Local energies for the three-state quantum Potts model on the complete bipartite graph of 2 + 3 sites

The bonds ⟨ij⟩ are 1–3, 1–4, 1–5, 2–3, 2–4, 2–5. Each site has one of three colours. A bond with equal colours has energy J, and each change of one site's colour has amplitude −h. Enclose the lowest eigenvalue E₀ for
  (a) J = 3; h = 3 on sites 1, 2 and 1 elsewhere
  (b) J = −2; h = 1 on sites 1, 2 and 2 elsewhere

Bounds are rounded outwards (lower ones down, upper ones up). Percentages come from the rounded numbers as printed.

(a) No off-diagonal element is positive, so by Perron–Frobenius some ground state is nonnegative and has every symmetry. Up to the site permutations (3 4 5), (1 2) and (3 4), and renaming the colours, the amplitudes (with their weights) are ψ₁ on AAAAA (3), ψ₂ on AAAAB (18), ψ₃ on AAABB (18), ψ₄ on AAABC (18), ψ₅ on AABBB (6), ψ₆ on AABBC (18), ψ₇ on ABAAA (12), ψ₈ on ABAAB (36), ψ₉ on ABAAC (36), ψ₁₀ on ABABC (36), ψ₁₁ on ABACC (36), ψ₁₂ on ABCCC (6). The weight w counts the configurations that share an amplitude. H is symmetric for the squared norm Σ wψ², and ⟨H⟩ = Σ wψ(Hψ)/Σ wψ². On the amplitudes, H acts as
  (Hψ)₁ = 18ψ₁ − 6ψ₂ − 12ψ₇
  (Hψ)₂ = −ψ₁ + 11ψ₂ − 2ψ₃ − 2ψ₄ − 6ψ₈ − 6ψ₉
  (Hψ)₃ = −2ψ₂ + 6ψ₃ − 2ψ₄ − ψ₅ − ψ₆ − 6ψ₈ − 6ψ₁₁
  (Hψ)₄ = −2ψ₂ − 2ψ₃ + 6ψ₄ − 2ψ₆ − 12ψ₁₀
  (Hψ)₅ = −3ψ₃ − 3ψ₆ − 6ψ₇ − 6ψ₁₂
  (Hψ)₆ = −ψ₃ − 2ψ₄ − ψ₅ − 2ψ₆ − 6ψ₉ − 6ψ₁₁
  (Hψ)₇ = −3ψ₁ − 3ψ₅ + 6ψ₇ − 3ψ₈ − 3ψ₉ − 3ψ₁₂
  (Hψ)₈ = −3ψ₂ − 3ψ₃ − ψ₇ + 7ψ₈ − 4ψ₉ − 2ψ₁₀ − 3ψ₁₁
  (Hψ)₉ = −3ψ₂ − 3ψ₆ − ψ₇ − 4ψ₈ + 6ψ₉ − 2ψ₁₀ − 5ψ₁₁
  (Hψ)₁₀ = −6ψ₄ − 2ψ₈ − 2ψ₉ − 2ψ₁₁
  (Hψ)₁₁ = −3ψ₃ − 3ψ₆ − 3ψ₈ − 5ψ₉ − 2ψ₁₀ + 2ψ₁₁ − ψ₁₂
  (Hψ)₁₂ = −6ψ₅ − 6ψ₇ − 6ψ₁₁
The row sums are 0, −6, −12, −12, −18, −18, −9, −9, −12, −12, −15, −18, so E₀ ≥ −18 (Gershgorin).

For any positive ψ, the lowest level is a weighted average of the entry-by-entry ratios Hψ/ψ, as the overlap of ψ with that nonnegative ground state shows. So the least ratio is a lower bound (Barta), while ⟨H⟩ is an upper bound. ψ = (2, 2, 3, 3, 5, 5, 3, 3, 3, 3, 4, 5) gives Hψ = (−12, −28, −44, −38, −72, −66, −36, −27, −44, −38, −51, −72), with ratios of about −6, −14, −14.67, −12.67, −14.4, −13.2, −12, −9, −14.67, −12.67, −12.75, −14.4. The least gives E₀ ≥ −44/3 ≥ −14.6667, and ⟨H⟩ = (−72 − 1008 − 2376 − 2052 − 2160 − 5940 − 1296 − 2916 − 4752 − 4104 − 7344 − 2160)/(12 + 72 + 162 + 162 + 150 + 450 + 108 + 324 + 324 + 324 + 576 + 150) = −90/7 ≤ −12.8571.

ψ = (4, 5, 8, 7, 15, 13, 8, 6, 8, 7, 10, 15) gives Hψ = (−54, −63, −100, −94, −201, −171, −96, −81, −102, −90, −130, −198), with ratios of about −13.5, −12.6, −12.5, −13.43, −13.4, −13.15, −12, −13.5, −12.75, −12.86, −13, −13.2. The least gives E₀ ≥ −27/2 = −13.5, and ⟨H⟩ = (−648 − 5670 − 14400 − 11844 − 18090 − 40014 − 9216 − 17496 − 29376 − 22680 − 46800 − 17820)/(48 + 450 + 1152 + 882 + 1350 + 3042 + 768 + 1296 + 2304 + 1764 + 3600 + 1350) ≤ −12.9986.

Hence −13.5 ≤ E₀ ≤ −12.9986, a gap of 3.9% of the trial energy's depth below the best unsymmetrized configuration (at 0). Numerically (uncertified) E₀ ≈ −13.0040, so the lower bound has 99% of the slack.

(b) Now
  (Hψ)₁ = −12ψ₁ − 12ψ₂ − 4ψ₇
  (Hψ)₂ = −2ψ₁ − 10ψ₂ − 4ψ₃ − 4ψ₄ − 2ψ₈ − 2ψ₉
  (Hψ)₃ = −4ψ₂ − 4ψ₃ − 4ψ₄ − 2ψ₅ − 2ψ₆ − 2ψ₈ − 2ψ₁₁
  (Hψ)₄ = −4ψ₂ − 4ψ₃ − 4ψ₄ − 4ψ₆ − 4ψ₁₀
  (Hψ)₅ = −6ψ₃ − 6ψ₆ − 2ψ₇ − 2ψ₁₂
  (Hψ)₆ = −2ψ₃ − 4ψ₄ − 2ψ₅ − 4ψ₆ − 2ψ₉ − 2ψ₁₁
  (Hψ)₇ = −ψ₁ − ψ₅ − 7ψ₇ − 6ψ₈ − 6ψ₉ − ψ₁₂
  (Hψ)₈ = −ψ₂ − ψ₃ − 2ψ₇ − 10ψ₈ − 3ψ₉ − 4ψ₁₀ − ψ₁₁
  (Hψ)₉ = −ψ₂ − ψ₆ − 2ψ₇ − 3ψ₈ − 4ψ₉ − 4ψ₁₀ − 5ψ₁₁
  (Hψ)₁₀ = −2ψ₄ − 4ψ₈ − 4ψ₉ − 6ψ₁₀ − 4ψ₁₁
  (Hψ)₁₁ = −ψ₃ − ψ₆ − ψ₈ − 5ψ₉ − 4ψ₁₀ − 4ψ₁₁ − 2ψ₁₂
  (Hψ)₁₂ = −2ψ₅ − 2ψ₇ − 12ψ₁₁
The row sums are −28, −24, −20, −20, −16, −16, −22, −22, −20, −20, −18, −16, so E₀ ≥ −28.

ψ = (6, 4, 3, 3, 2, 2, 3, 3, 3, 3, 3, 3) gives Hψ = (−132, −88, −60, −60, −42, −42, −68, −67, −60, −60, −53, −46), with ratios of about −22, −22, −20, −20, −21, −21, −22.67, −22.33, −20, −20, −17.67, −15.33. The least gives E₀ ≥ −68/3 ≥ −22.6667, and ⟨H⟩ = (−2376 − 6336 − 3240 − 3240 − 504 − 1512 − 2448 − 7236 − 6480 − 6480 − 5724 − 828)/(108 + 288 + 162 + 162 + 24 + 72 + 108 + 324 + 324 + 324 + 324 + 54) = −7734/379 ≤ −20.4063.

ψ = (15, 9, 6, 6, 4, 4, 7, 6, 5, 5, 4, 4) gives Hψ = (−316, −190, −120, −120, −82, −78, −138, −128, −105, −102, −85, −70), with ratios of about −21.07, −21.11, −20, −20, −20.5, −19.5, −19.71, −21.33, −21, −20.4, −21.25, −17.5. The least gives E₀ ≥ −64/3 ≥ −21.3334, and ⟨H⟩ = (−14220 − 30780 − 12960 − 12960 − 1968 − 5616 − 11592 − 27648 − 18900 − 18360 − 12240 − 1680)/(675 + 1458 + 648 + 648 + 96 + 288 + 588 + 1296 + 900 + 900 + 576 + 96) = −8044/389 ≤ −20.6786.

Hence −21.3334 ≤ E₀ ≤ −20.6786, a gap of 7.5% of the trial energy's depth below the best unsymmetrized configuration (at −12). Numerically E₀ ≈ −20.7104, so the lower bound has 95% of the slack.